From DQ towards DQG, one inequality at a time: alane (AlH₃) with Al–H1 at 1.9 Å, (6e, 7o)

The model geometry is planar D3h, with these bond lengths in Å: each Al–H 1.59. From there Al–H1 is set to 1.9 Å, the pieces moving rigidly. H is the Coulomb Hamiltonian of 6 electrons in the 7 natural orbitals of a ¹A₁ CASSCF/cc-pVDZ solution, with 5 inner orbitals (3 a₁, 1 b₁, 1 b₂) kept full. This finite model is defined by its integrals in double precision, and its lower bounds say nothing about the continuum.

Orbitals (C2v labels; main atomic weights):
1 (a₁): σ(Al–H2, Al–H3); Al 3s 47%, H2/H3 1s 47%
2 (b₂): σ(Al–H2, Al–H3); H2/H3 1s 62%, Al 3p 37%
3 (a₁): σ(Al–H1); H1 1s 54%, Al 3p 34%
4 (a₁): σ*(Al–H1); Al 3s 39%, H1 1s 33%
5 (a₁): σ*(Al–H); Al 3p 46%, H2/H3 1s 29%
6 (b₂): σ*(Al–H2, Al–H3); Al 3p 55%, H2/H3 1s 36%
7 (b₁): Al 3pπ

The determinant Φ with occupations |2220000⟩ lies at −243.6132 hartree. E is H's lowest singlet eigenvalue, in millihartree (mEh) from there, and −E will be called the correlation energy. Starting from the DQ lower bound, how much does each short violated inequality of type G buy?

Energy bounds are rounded outwards (lower ones down, upper ones up). The gaps and percentages that follow come from the printed numbers.

⟨H⟩ is linear in the one- and two-electron density matrices (the moments), so its minimum under conditions that every state obeys is a lower bound, here certified in interval arithmetic. The minimizing moments are called the optimum. With annihilators a, occupations n = a†a and their total N, ⟨B†B⟩ ≥ 0 for any linear combination B of monomials aa (D), a†a† (Q) or a†a (G). The moments are spin-invariant, and obey the sum rules ⟨X(N − 6)⟩ = ⟨XS_z⟩ = 0 for X = 1 or a†a.

Full CI (152 ¹A₁ functions) gives a state Ψ with the leading weights |2220000⟩ 0.955, |2202000⟩ 0.015, |1121010⟩ 0.0042, |1120110⟩ 0.0037, |2201100⟩ 0.0036, |2021100⟩ 0.0029 and occupations 1.979, 1.973, 1.957, 0.048, 0.021, 0.016, 0.005. Ψ proves E ≤ −50.37 and is numerically exact, so a lower bound's gap to that is its own slack. DQ gives E ≥ −83.0, a gap of 65% of the correlation energy, and DQG gives E ≥ −54.04 (7.3%, in 0.1 s). Each step below finds a few monomials that expose a violation in the last optimum, imposes the condition on all their combinations (a small block of its matrix), and minimizes again. Progress is given as a share of the way from DQ to DQG. Moments are uncertified, and those of the DQ optimum include the occupations 1.966, 1.955, 1.953, 0.048, 0.028, 0.024, 0.025.

Step 1. The optimum violates G on orbital 7 [Al 3pπ]. For B = a†₇↑a₇↓, B†B = (1−n₇↑)n₇↓ = n₇↓ − n₇↑n₇↓ has the rounded mean 0.000 in Ψ, but −0.010 in that optimum. Then E ≥ −82.0, up by 1.0, and 3.5% of the way.

Step 2. The optimum violates G on orbitals 1, 2 [σ(Al–H2, Al–H3)]. For B = a†₁↑a₂↑, B†B = (1−n₁↑)n₂↑ = n₂↑ − n₁↑n₂↑ has the mean 0.010 in Ψ, but −0.008 in that optimum. Then E ≥ −81.5, up by 0.5, and 5.2% of the way.

Step 3. The optimum violates G on orbitals 1, 2 [σ(Al–H2, Al–H3)]. Take B₁ = a†₂↑a₁↓ and B₂ = a†₁↑a₂↓.
rounded mean of | Ψ | after step 2
B₁†B₁ = n₁↓(1−n₂↑) = n₁↓ − n₁↓n₂↑ | 0.009 | 0.005
B₂†B₂ = (1−n₁↑)n₂↓ = n₂↓ − n₁↑n₂↓ | 0.006 | −0.001
B₁†B₂ = a†₁↓a₂↑a†₁↑a₂↓ = −a†₁↑a†₁↓a₂↓a₂↑ | −0.006 | −0.011
The last column's −0.001 for B₂ is already impossible, and the cross term makes it worse. For B = B₁ + B₂, ⟨B†B⟩ = 0.005 − 0.001 − 2×0.011 = −0.018, against 0.003 in Ψ. Then E ≥ −80.9, up by 0.6, and 7.3% of the way.

Step 4. The optimum violates G on orbital 1 [σ(Al–H2, Al–H3)]. For B = a†₁↑a₁↓, B†B = (1−n₁↑)n₁↓ = n₁↓ − n₁↑n₁↓ has the mean 0.005 in Ψ, but −0.008 in that optimum. Then E ≥ −79.7, up by 1.2, and 11% of the way.

Step 5. The optimum violates G on orbital 2 [σ(Al–H2, Al–H3)]. For B = a†₂↑a₂↓, B†B = (1−n₂↑)n₂↓ = n₂↓ − n₂↑n₂↓ has the mean 0.005 in Ψ, but −0.006 in that optimum. Then E ≥ −79.0, up by 0.7, and 14% of the way.

Step 6. The optimum violates G on orbitals 1, 2 [σ(Al–H2, Al–H3)], 3 [σ(Al–H1)], 4 [σ*(Al–H1)], 5 [σ*(Al–H)] and 6 [σ*(Al–H2, Al–H3)]. Take B₁ = a†₄↓a₁↓, B₂ = a†₃↓a₅↓ and B₃ = a†₂↑a₆↑.
rounded mean of | Ψ | after step 5
B₁†B₁ = n₁↓(1−n₄↓) = n₁↓ − n₁↓n₄↓ | 0.969 | 0.965
B₂†B₂ = (1−n₃↓)n₅↓ = n₅↓ − n₃↓n₅↓ | 0.004 | 0.013
B₃†B₃ = (1−n₂↑)n₆↑ = n₆↑ − n₂↑n₆↑ | 0.005 | 0.008
B₁†B₂ = a†₁↓a₄↓a†₃↓a₅↓ = a†₁↓a†₃↓a₅↓a₄↓ | −0.005 | −0.115
B₁†B₃ = a†₁↓a₄↓a†₂↑a₆↑ = a†₁↓a†₂↑a₆↑a₄↓ | −0.034 | −0.101
B₂†B₃ = a†₅↓a₃↓a†₂↑a₆↑ = −a†₂↑a†₅↓a₆↑a₃↓ | 0.000 | 0.000
For B = B₁ + 4B₂ + 4B₃, the last column gives ⟨B†B⟩ = 0.965 + 16×0.013 + 16×0.008 − 8×0.115 − 8×0.101 + 32×0.000 = −0.427, against 0.801 in Ψ. Then E ≥ −77.9, up by 1.1, and 18% of the way.

Step 7. The optimum violates G on orbitals 4 [σ*(Al–H1)], 5 [σ*(Al–H)] and 7 [Al 3pπ]. Take B₁ = a†₅↑a₇↑ and B₂ = a†₄↑a₇↑.
rounded mean of | Ψ | after step 6
B₁†B₁ = (1−n₅↑)n₇↑ = n₇↑ − n₅↑n₇↑ | 0.002 | 0.010
B₂†B₂ = (1−n₄↑)n₇↑ = n₇↑ − n₄↑n₇↑ | 0.002 | −0.002
B₁†B₂ = −n₇↑a†₄↑a₅↑ | 0.000 | −0.009
The last column's −0.002 for B₂ is already impossible, and the cross term makes it worse. For B = B₁ + B₂, ⟨B†B⟩ = 0.010 − 0.002 − 2×0.009 = −0.010, against 0.004 in Ψ. Then E ≥ −77.7, up by 0.2, and 18% of the way.

Step 8. The optimum violates G on orbitals 3 [σ(Al–H1)], 4 [σ*(Al–H1)] and 7 [Al 3pπ]. Take B₁ = a†₄↑a₇↓ and B₂ = a†₃↑a₇↓.
rounded mean of | Ψ | after step 7
B₁†B₁ = (1−n₄↑)n₇↓ = n₇↓ − n₄↑n₇↓ | 0.002 | 0.005
B₂†B₂ = (1−n₃↑)n₇↓ = n₇↓ − n₃↑n₇↓ | 0.000 | 0.000
B₁†B₂ = −n₇↓a†₃↑a₄↑ | 0.000 | 0.008
In the last column B₂ has a mean square of about zero, which by Cauchy–Schwarz leaves no room for such a cross term. For B = B₁ − B₂, ⟨B†B⟩ = 0.005 + 0.000 − 2×0.008 = −0.011, against 0.002 in Ψ. Then E ≥ −77.4, up by 0.3, and 19% of the way.

Step 9. The optimum violates G on orbitals 4 [σ*(Al–H1)], 5 [σ*(Al–H)] and 6 [σ*(Al–H2, Al–H3)]. Take B₁ = a†₄↑a₆↓ and B₂ = a†₅↑a₆↓.
rounded mean of | Ψ | after step 8
B₁†B₁ = (1−n₄↑)n₆↓ = n₆↓ − n₄↑n₆↓ | 0.006 | 0.003
B₂†B₂ = (1−n₅↑)n₆↓ = n₆↓ − n₅↑n₆↓ | 0.006 | 0.001
B₁†B₂ = −n₆↓a†₅↑a₄↑ | 0.002 | 0.008
In the last column the cross term's size exceeds the Cauchy–Schwarz limit √(0.003×0.001) = 0.002. For B = B₁ − B₂, ⟨B†B⟩ = 0.003 + 0.001 − 2×0.008 = −0.012, against 0.008 in Ψ. Then E ≥ −76.7, up by 0.7, and 22% of the way.

Step 10. The optimum violates G on orbitals 1 [σ(Al–H2, Al–H3)], 3 [σ(Al–H1)], 4 [σ*(Al–H1)] and 5 [σ*(Al–H)]. Take B₁ = a†₄↑a₃↑, B₂ = a†₃↓a₄↓ and B₃ = a†₁↑a₅↑.
rounded mean of | Ψ | after step 9
B₁†B₁ = n₃↑(1−n₄↑) = n₃↑ − n₃↑n₄↑ | 0.972 | 0.973
B₂†B₂ = (1−n₃↓)n₄↓ = n₄↓ − n₃↓n₄↓ | 0.017 | 0.026
B₃†B₃ = (1−n₁↑)n₅↑ = n₅↑ − n₁↑n₅↑ | 0.003 | 0.014
B₁†B₂ = a†₃↑a₄↑a†₃↓a₄↓ = a†₃↑a†₃↓a₄↓a₄↑ | −0.120 | −0.145
B₁†B₃ = a†₃↑a₄↑a†₁↑a₅↑ = −a†₁↑a†₃↑a₅↑a₄↑ | 0.005 | 0.093
B₂†B₃ = a†₄↓a₃↓a†₁↑a₅↑ = −a†₁↑a†₄↓a₅↑a₃↓ | −0.001 | 0.001
For B = B₁ + 4B₂ − 4B₃, the last column gives ⟨B†B⟩ = 0.973 + 16×0.026 + 16×0.014 − 8×0.145 − 8×0.093 − 32×0.001 = −0.323, against 0.324 in Ψ. Then E ≥ −76.0, up by 0.7, and 24% of the way.

Some later steps, taken in the same way:
step | type | the block's lowest eigenvalue | E ≥ | of the way | gap over −E
15 | G | −0.0046 | −74.3 | 30% | 48%
20 | G | −0.0046 | −73.3 | 33% | 46%
30 | G | −0.0022 | −70.8 | 42% | 41%
40 | G | −0.0016 | −70.2 | 44% | 39%

At step 10, withdrawing the block of step 1, 2, 3, 4, 5, 6, 7, 8, 9 or 10 would cost 0.7, under 0.1, 1.0, 1.1, 0.9, 0.5, 0.2, 0.7, 1.0 or 0.7 mEh. After step 40, the whole matrix still has an eigenvalue of −0.072 in G.